Delsarte–Yudin and Cohn–Woo three-point bounds for 10 particles on the sphere S² with the Yukawa repulsion exp(−1.2r)/r

N = 10 classical particles lie on the unit sphere in ℝ³, and r is the chord between two. The energy E sums exp(−1.2r)/r over all 45 pairs, and E₀ is its minimum.

Bounds are rounded outwards (lower ones down, upper ones up). The percentages that pairs and triples leave or close come from the printed bounds.

Write exp(−1.2r)/r as f(t), with t = x·y = 1 − r²/2. The zonal polynomials of S² are P₁ = t, P₂ = (3t² − 1)/2, P₃ = (5t³ − 3t)/2, P₄ = (35t⁴ − 30t² + 3)/8, P₅ = (63t⁵ − 70t³ + 15t)/8, … By the addition theorem, each structure factor S_k = 1 + (1/5) Σ_pairs P_k(t) is a sum of squares. For h = Σ c_k P_k,
E = 50 c₀ − 5 h(1) + Σ_pairs (f − h) + 5 Σ_(k≥1) c_k S_k,
so E₀ ≥ 50 c₀ − 5 h(1) if h ≤ f and c₁, c₂, … ≥ 0.

Where should h touch f? The uniform moments are ⟨t^j⟩ = 0, 1/3, 0, 1/5, 0, … If S₁ to S_m vanished, a particle's 9 partners would have Σ t^j = 10⟨t^j⟩ − 1 = −1, 7/3, −1, 1, −1, … up to j = m. Rule m, the Gauss or Radau quadrature for these sums, puts w partners at each root t of a polynomial. As f's derivatives are nonnegative, its Hermite interpolant there is an h ≤ f. Each has c_k ≥ 0, and proves E₀ ≥ 5 Σ w f. The last column is the rule's own 1 + Σ w P_(m+1)(t), which no real configuration can make negative. All entries are calculated from the unrounded t and w.
m | polynomial | t (w) | f(t) | lower bound | S_(m+1)
1 | 9t + 1 | −1/9 (9) | 0.1121 | 5.04 | −3.3
2 | (t + 1)(6t − 1) | −1 (2.14), 1/6 (6.86) | 0.04536, 0.1645 | 6.127 | −2.8
3 | 9t² + 3t − 2 | −2/3 (4), 1/3 (5) | 0.06124, 0.2166 | 6.6410 | −0.65
4 | (t + 1)(5t² + t − 1) | −1 (0.56), −0.558 (3.79), 0.358 (4.66) | 0.04536, 0.06810, 0.2267 | 6.6948 | 2.1
At m = 5, 5t³ + 15t² + 3t − 3 has a root outside (−1, 1). Rule 4 has S₆ = 3.6, S₇ = −1.3, S₈ = 0.61, S₉ = 0.67, S₁₀ = 1.4. Imposing S_k ≥ 0 up to k = 18 gives 6.7024.

For an explicit h of degree 4, round the nodes to −1, −0.55, −0.55, 0.35, 0.35 (doubled where h is tangent). Calculated unrounded and shown to 5 decimals, f's divided differences are
order 0: 0.04536, 0.06866, 0.06866, 0.22327, 0.22327
order 1: 0.05179, 0.06895, 0.17178, 0.40672
order 2: 0.03813, 0.11426, 0.26105
order 3: 0.05639, 0.1631
order 4: 0.07905
h = 0.04536 + 0.05179(t + 1) + 0.03813(t + 1)(t + 0.55) + 0.05639(t + 1)(t + 0.55)² + 0.07905(t + 1)(t + 0.55)²(t − 0.35)
= 0.12681 + 0.17509t + 0.20931t² + 0.19472t³ + 0.07905t⁴
= 0.21239 + 0.29192 P₁ + 0.18471 P₂ + 0.07789 P₃ + 0.01807 P₄.
Here f − h = (t + 1)(t + 0.55)²(t − 0.35)² f⁽⁵⁾(ξ)/120 ≥ 0, h(1) = 0.78498 and E₀ ≥ 6.694.

Could real particles follow rule 4? Call its shells A, B, C. The polynomials ℓ_a = Σ ℓ_ak P_k that are 1 on shell a and 0 on the others are 0.2222 + 0.3333 P₁ + 1.1111 P₂, 0.0616 − 1.5851 P₁ − 1.6466 P₂, 0.7162 + 1.2517 P₁ + 0.5355 P₂. Sums of their products would be uniform averages, so a pair in shell c, at t, would carry 10 Σ ℓ_ak ℓ_bk P_k(t)/n_k − ℓ_a(1)δ_bc − ℓ_b(1)δ_ac triangles with the other sides a and b, where n_k = 1, 3, 5 counts harmonics. The table uses the unrounded t and ℓ, and takes each triangle on one of its sides.
ab on c | Gram determinant | count
AA on A | −4 | −0.741
AB on A | −2.428 | 1.409
AC on A | −0.412 | −1.113
BB on A | −1.247 | −2.914
BC on A | −0.04 | 5.291
CC on A | −0.513 | 0.48
BB on B | −0.283 | 1.526
BC on B | 0.472 | 1.687
CC on B | 0.288 | 2.195
CC on C | 0.707 | 1.817
The count is negative for AA on A, AC on A and BB on A. The count is positive, although a negative determinant forbids the triangle, for AB on A, BC on A, CC on A and BB on B.

For three distinct particles x, y, z let u = x·y, v = x·z, p = y·z − uv and q = (1 − u²)(1 − v²). The zonal polynomials of the azimuths about x become Q₀ = 1, Q₁ = p, Q₂ = 2p² − q, Q₃ = 4p³ − 3pq, Q₄ = 8p⁴ − 8p²q + q², Q₅ = 16p⁵ − 20p³q + 5pq², … Averaged over triples, M_k[i, j] = 8⟨u^i v^j Q_k⟩ + ⟨u^(i+j) (1 − u²)^k⟩ is positive semidefinite, by the same addition theorem, and the Gram determinant requires q ≥ p². A semidefinite program adds this up to total degree D, and interval arithmetic verifies its bound.
D | moments | nearest shells t (w) with w > 0.06, uncertified | lower bound | seconds
8 | 40 | …, −0.77 (1.1), −0.66 (0.9), −0.42 (2.1), 0.16 (0.3), 0.37 (4.2) | 6.7116 | 0.1
10 | 66 | …, −0.78 (1.4), −0.51 (2.4), −0.03 (0.6), 0.29 (1.6), 0.41 (2.7) | 6.72719 | 0.3
12 | 101 | …, −0.58 (2), −0.32 (0.9), 0.18 (1.2), 0.39 (3.3), 0.5 (0.2) | 6.72994 | 1.3
14 | 146 | …, −0.69 (1.4), −0.46 (1.5), −0.14 (0.4), 0.21 (1.5), 0.41 (3.1) | 6.731839 | 8.2
16 | 203 | …, −0.58 (0.7), −0.41 (1.4), 0.18 (1.5), 0.32 (0.3), 0.42 (3) | 6.7324935 | 27

The best of 1000 numerical descents has, numerically, the point group D4d and 2 kinds of site (8 + 2). Its pairs lie at t = −1 (×1), −0.760 (×8), −0.641 (×4), −0.424 (×8), 0.180 (×8), 0.401 (×8), 0.424 (×8), where f = 0.04536, 0.05611, 0.06278, 0.07822, 0.1678, 0.2455, 0.2569 (at the unrounded t). Its verified energy gives 6.7324935 ≤ E₀ ≤ 6.7325206. Pairs alone leave 0.45% of the upper bound. Triples close 30.5% of that at D = 8, 82.3% at D = 10, 91.4% at D = 12, 97.7% at D = 14 and over 99.9% at D = 16, leaving 0.00040%.

At D = 10 the gain over pairs (uncertified) falls to 9% without M₁, 36% without M₂ and 75% without M₃. It stays above 95% without any one of q ≥ p², M₀, M₄ and M₅. At D = 16, no pair's slack can exceed the gap, so interval bounds on it show that a ground state has every r ≥ 0.72.